Bounds on the strength of the ¹Ag → ¹B₁u line of biphenylene

Biphenylene, C₁₂H₈, has the SMILES c1ccc2c(c1)-c1ccccc1-2, whose order numbers its heavy atoms. It is held planar, with these (y, z) in Å and their images under y → −y and z → −z: C1 (0.70, 3.12), C3 (−1.45, 1.92), C4 (−0.71, 0.75). Hydrogens lie on the outer bisectors, with C–H = 1.09 Å. Ĥ is the Coulomb Hamiltonian of 8 of its 12 valence π electrons (72 electrons in all are frozen) in 9 orbitals: π₃² π₄² π₅² π₆² of Hartree–Fock (RHF) in 6-31G, and the lowest 5 of the 6 virtual π combinations closest to the STO-3G space. Its rounded integrals define a finite-basis problem, not the continuum one. Energies are in mEh, with totals counted from E(RHF) = −458.842 Eh. The Fock levels are π₃ −383, π₄ −364, π₅ −327, π₆ −265, π₇ 158, π₈ 191, π₉ 276, π₁₀ 283 and π₁₁ 411. Percentages are uncertified weights of vectors in excitations i → a of the RHF determinant (only the largest are listed). The active orbitals are then relaxed to minimize the mean energy of the two states below (CASSCF), and keep their names.

ψ₀ is the lowest of 1368 ¹Ag states and ψ₁ the lowest of 1308 ¹B₁u states (in D₂h), ω above it. Bound T = |⟨ψ₁|Σz|ψ₀⟩|, with the sum over electrons, in bohr, and this component's oscillator strength f = ⅔ωT² (ω in Eh), given sharp floors under the next level of each symmetry. The trial pairs φ₀, φ₁ start from the determinant with RHF's occupations and its best combination of single excitations (rank 0/1), and are improved by configuration interaction up to the given excitation ranks. Bounds are rounded outwards. Widths are taken from the printed bounds; other table entries, intermediate steps and diagnostics use unrounded values.

As an exception, the bounds on f come from the printed ones on T and ω. The sines s₀ and s₁ and the margin e are rounded up, and the percentage after “at least” down.

ψ₁ is 50% π₆ → π₈ and 29% π₅ → π₇. The second levels, rounded down and proved by untimed Cholesky factorizations, are β = 153 for ¹Ag (36% π₄ → π₇) and 192 for ¹B₁u (50% π₅ → π₇). Filling the highest eigenvalues of z in these orbitals, 5.63, 4.94, 3.08 and 2.19, with 8 electrons gives ‖Σz‖ ≤ 31.7.

A trial state with mean energy E and spread σ is within an angle tan θ ≤ σ/(β − E) of its target; call the resulting sines s₀ and s₁. Let t = |⟨φ₁|Σz|φ₀⟩|, and let Δ_j = √(‖Σz φ_j‖² − t²) be the size of whatever else the operator makes of φ_j. Splitting each ψ along and across its φ, Cauchy–Schwarz puts T within e = s₁Δ₀ + s₀Δ₁ + s₀s₁‖Σz‖ of t cos θ₀ cos θ₁.

At rank 6/7, tan θ₀ ≤ 3.153/(153 + 83.4271) and tan θ₁ ≤ 0.3123/(192 − 100.0267), so s₀ = 0.0134 and s₁ = 0.00340. There t = 0.6606, Δ₀ = 3.62 (46% π₅ → π₇ and 31% π₆ → π₈) and Δ₁ = 4.11 (18% π₃ → π₈ and 16% π₆² → π₈²). So e = 0.00340×3.62 + 0.0134×4.11 + 0.0134×0.00340×31.7 ≈ 0.069, and T lies between 0.9999×0.6606 − e and 0.6606 + e, in [0.59, 0.73]. Temple's corrections σ²/(β − E) are 0.0421 and 0.00106, which put ω in [183.452, 183.496] about E₁ − E₀ = 183.4538.
trial pair | dimensions | ms | t | Δ₀ | Δ₁ | s₀ | s₁ | T | ω | f
rank 0/1 | 1/5 | 0.4 | 1.015 | 4.32 | 5.04 | no bound, as E > β | – | – | – | –
rank 2/3 | 66/265 | 4 | 0.7070 | 3.75 | 4.22 | 0.388 | 0.713 | [0, 14] | [94, 223] | [0, 30]
rank 3/4 | 276/678 | 30 | 0.6771 | 3.72 | 4.13 | 0.359 | 0.447 | [0, 8.9] | [155, 212] | [0, 12]
rank 4/5 | 717/1077 | 160 | 0.6618 | 3.63 | 4.11 | 0.103 | 0.151 | [0, 2.2] | [181.1, 185.8] | [0, 0.60]
rank 5/6 | 1116/1265 | 340 | 0.6615 | 3.62 | 4.11 | 0.0820 | 0.0528 | [0, 1.4] | [182.9, 184.9] | [0, 0.25]
rank 6/7 | 1322/1305 | 520 | 0.6606 | 3.62 | 4.11 | 0.0134 | 0.00340 | [0.59, 0.73] | [183.452, 183.496] | [0.042, 0.066]

At rank 6/7, 80% of e comes from the lower state's angle alone; the upper state is 92 below its β, and the lower one 236. T's interval, of first order in the errors, is 21% of its middle wide, while ω's, of second order, is 0.024%. This space has no diffuse or outer correlating orbitals, so the real line can lie far from the model's. The starting pair gives f = 0.131, at least 98% too high.